Ising model on the trellis lattice, with J₁, J₂, J₂′, J₄, J₆ and J₇

The infinite trellis lattice has sites (0,0), (0,1), repeated with periods (2,0) and (1,2), with metric R² = x² + 3y². Each site has a spin σ = ±1, and H = Σ J σᵢσⱼ, counting each pair once, with couplings labelled by symmetry class.

class | R² | example | pairs per site
1 | 3 | (0,0) to (0,1) | 1/2
2 | 4 | (1,−1) to (0,0) | 1
2′ | 4 | (0,0) to (2,0) | 1
4 | 12 | (3,−1) to (0,0) | 1
6 | 16 | (0,0) to (4,0) | 1
7 | 19 | (0,0) to (4,1) | 1

Bound the ground-state energy per site, E₀, for (J₁, J₂, J₂′, J₄, J₆, J₇) = (4, 3, 2, 1, 1, −1), (−3, −1, 1, 2, 2, 2), (3, 1, 1, −2, −1, −1), (−3, 3, 3, 1, 2, 3) and (−10, 6, −4, 1, 2, 1).

With spatial averages C = ⟨σᵢσⱼ⟩, the energy per site is E = (1/2)J₁C₁ + J₂C₂ + J₂′C₂′ + J₄C₄ + J₆C₆ + J₇C₇. An inequality that holds in every state of a small cluster can be averaged over all the cluster's symmetry images. That makes it a linear constraint on these moments in any configuration, periodic or not. Below, a, b, c, … are the values on a cluster's sites, in order, and brackets give the classes of their pairs. Each step adds a constraint that the last optimum violates, and minimizes E again. The steps were picked from a wider search, with the final certificate known.

For (4, 3, 2, 1, 1, −1), E = 2C₁ + 3C₂ + 2C₂′ + C₄ + C₆ − C₇. Term by term, E ≥ −10 at the moments (C₁, C₂, C₂′, C₄, C₆, C₇) = (−1, −1, −1, −1, −1, 1).
On the equilateral triangle a (1,−1), b (0,0), c (2,0) [ab, ac in class 2; bc in 2′], ⟨(a+b+c)²⟩ = 3 + 4C₂ + 2C₂′ ≥ 1, as the sum is odd, so L₁ = 1 + 2C₂ + C₂′ ≥ 0. It was −2 at the last optimum; now linear programming gives E ≥ −7 at (−1, 0, −1, −1, −1, 1).
On the right triangle a (1,−1), b (0,0), c (4,0) [ab in 2; ac in 4; bc in 6], (a+b+c)² ≥ 1 gives L₂ = 1 + C₂ + C₄ + C₆ ≥ 0. It was −1; now E ≥ −6 at (−1, 0, −1, −1, 0, 1).
On (−2,0), (0,0), (2,0) [ab, bc in 2′; ac in 6], (a+b+c)² ≥ 1 gives L₃ = 1 + 2C₂′ + C₆ ≥ 0. It was −1; now E ≥ −28/5 at (−1, −1/5, −3/5, −1, 1/5, 1).
On (0,0), (4,0), (0,1) [ac in 1; ab in 6; bc in 7], (a−b+c)² ≥ 1 gives L₄ = 1 + C₁ − C₆ − C₇ ≥ 0. It was −6/5; now E ≥ −5 at (−1, −1/2, 0, 1/2, −1, 1).
The certificate is E + 5 = L₁ + L₂ + (1/2)L₃ + (1/2)L₄ + (3/2)(1 + C₁) + (1/2)(1 − C₇), in which no term is negative. From above, a search of periodic cells suggests σ = −1 only where 2x − y ≡ 0, 3, 7, 12 mod 16 (8-site cell). Per cell 4 of 4, 6 of 8, 4 of 8, 2 of 8, 8 of 8 and 0 of 8 pairs are antiparallel, which matches the optimum, so E₀ = −5.
Relative to the ordering energy (a uniformly random configuration’s energy minus this one’s), 5, the gap went 100%, 40%, 20%, 12%, 0, and dropping one constraint reopens it to 20% (L₁), 30% (L₂), 20% (L₃) or 12% (L₄). For general couplings the multipliers are (J₂ − J₄)/2 on L₁, J₄ on L₂, (2J₂′ + J₄ − J₂)/4 on L₃, (2J₂′ + 5J₄ − J₂ − 4J₆)/4 on L₄, (2J₁ + J₂ − 2J₂′ − 5J₄ + 4J₆)/4 on (1 + C₁) and (J₂ − 2J₂′ − 5J₄ + 4J₆ − 4J₇)/4 on (1 − C₇). Varying J₇ alone, the proof holds for J₇ ≤ −1/2.

For (−3, −1, 1, 2, 2, 2), E = −(3/2)C₁ − C₂ + C₂′ + 2C₄ + 2C₆ + 2C₇. With L₁ to L₄, E ≥ −17/2 at (1, 1, 0, −1, −1, −1).
On (1,−1), (−2,0), (0,0) [ac in 2; bc in 2′; ab in 4], (a+b−c)² ≥ 1 gives L₅ = 1 − C₂ − C₂′ + C₄ ≥ 0. It was −1; now E ≥ −7 at (1, 1/2, 0, −1/2, −1, −1).
The certificate is E + 7 = (1/2)L₂ + (5/4)L₃ + (3/2)L₅ + (3/2)(1 − C₁) + (1/4)(1 + C₆) + 2(1 + C₇). Take σ = −1 only where 2x − y ≡ 0, 3, 4, 15 mod 16 (8-site cell). Per cell 0 of 4, 2 of 8, 4 of 8, 6 of 8, 8 of 8 and 8 of 8 pairs are antiparallel, which matches the optimum, so E₀ = −7.
Relative to the ordering energy, 7, the gap went 21%, 0, and dropping one constraint reopens it to 7.1% (L₂), 36% (L₃) or 21% (L₅). As C₄ = −1/2 + (1/2)L₂ + (1/4)L₃ + (1/2)L₅ − (3/4)(1 + C₆), any configuration within ε of E₀ has −1/2 − 3ε ≤ C₄ ≤ −1/2 + ε.

For (3, 1, 1, −2, −1, −1), E = (3/2)C₁ + C₂ + C₂′ − 2C₄ − C₆ − C₇. With L₁ to L₅, E ≥ −9/2 at (−1, 0, −1, 1, 1, −1).
On the sites of L₅, (b+c−a)² ≥ 1 gives L₆ = 1 − C₂ + C₂′ − C₄ ≥ 0. It was −1; now E ≥ −25/6 at (−1, −1/3, −1/3, 1, 1, −1).
The certificate is E + 25/6 = (2/3)L₁ + L₄ + (1/3)L₆ + (1/2)(1 + C₁) + (5/3)(1 − C₄). Take σ = −1 only where x + 3y ≡ 0, 1, 2 mod 6 (12-site cell). Per cell 6 of 6, 8 of 12, 8 of 12, 0 of 12, 8 of 12 and 4 of 12 pairs are antiparallel, and the moments are (−1, −1/3, −1/3, 1, −1/3, 1/3), so E₀ = −25/6.
Relative to the ordering energy, 25/6, the gap went 8.0%, 0, and dropping one constraint reopens it to 32% (L₁), 48% (L₄) or 8.0% (L₆). The simpler choice of σ = −1 only where 2x − y ≡ 0, 3, 7, 12 mod 16 (8-site cell) has moments (−1, −1/2, 0, 1/2, −1, 1), so the certificate's nonzero terms are L₆ = 1 and 1 − C₄ = 1/2, and it lies (1/3)·1 + (5/3)·(1/2) = 7/6 above the lower bound.

For (−3, 3, 3, 1, 2, 3), E = −(3/2)C₁ + 3C₂ + 3C₂′ + C₄ + 2C₆ + 3C₇. With L₁ to L₆, E ≥ −15/2 at (1, −1/2, 0, 1/2, −1, −1).
The certificate is E + 15/2 = L₁ + L₂ + L₃ + (3/2)(1 − C₁) + 3(1 + C₇). Take σ = −1 only where 2x − 3y ≡ 0, 1, 4, 13 mod 16 (8-site cell). Per cell 0 of 4, 6 of 8, 4 of 8, 2 of 8, 8 of 8 and 8 of 8 pairs are antiparallel, which matches the optimum, so E₀ = −15/2.
Relative to the ordering energy, 15/2, dropping one constraint reopens the gap to 27% (L₁), 20% (L₂) or 27% (L₃). For general couplings the multipliers are (J₂ − J₄)/2 on L₁, J₄ on L₂, (2J₂′ + J₄ − J₂)/4 on L₃, −J₁/2 on (1 − C₁), (J₂ − 2J₂′ − 5J₄ + 4J₆)/4 on (1 + C₆) and J₇ on (1 + C₇). Varying J₆ alone, the proof holds for J₆ ≥ 2.

For (−10, 6, −4, 1, 2, 1), E = −5C₁ + 6C₂ − 4C₂′ + C₄ + 2C₆ + C₇. With L₁ to L₆, E ≥ −17 at (1, −1, 1, 1, −1, −1).
On the sites of L₃, (a−b+c)² ≥ 1 gives L₇ = 1 − 2C₂′ + C₆ ≥ 0. It was −2; now E ≥ −15 at (1, −1, 1, −1, 1, −1).
On the sites of L₄, (b+c−a)² ≥ 1 gives L₈ = 1 − C₁ − C₆ + C₇ ≥ 0. It was −2; now E ≥ −13 at (1, −1, 1, −1, 1, 1).
The certificate is E + 13 = L₂ + 2L₇ + L₈ + 4(1 − C₁) + 5(1 + C₂). Take σ = −1 only where x ≡ 0 mod 2 (4-site cell). Per cell 0 of 2, 4 of 4, 0 of 4, 4 of 4, 0 of 4 and 0 of 4 pairs are antiparallel, which matches the optimum, so E₀ = −13.
Relative to the ordering energy, 13, the gap went 31%, 15%, 0, and dropping one constraint reopens it to 31% (L₇) or 15% (L₈). Dropping just L₂ costs nothing. The simpler choice of σ = −1 only where y ≡ 0 mod 2 (2-site cell) has moments (−1, −1, 1, −1, 1, −1), so the certificate's nonzero term is 1 − C₁ = 2, and it lies 4·2 = 8 above the lower bound.

The searches whose results were kept took under 0.01 s, with candidate clusters and inequalities already listed.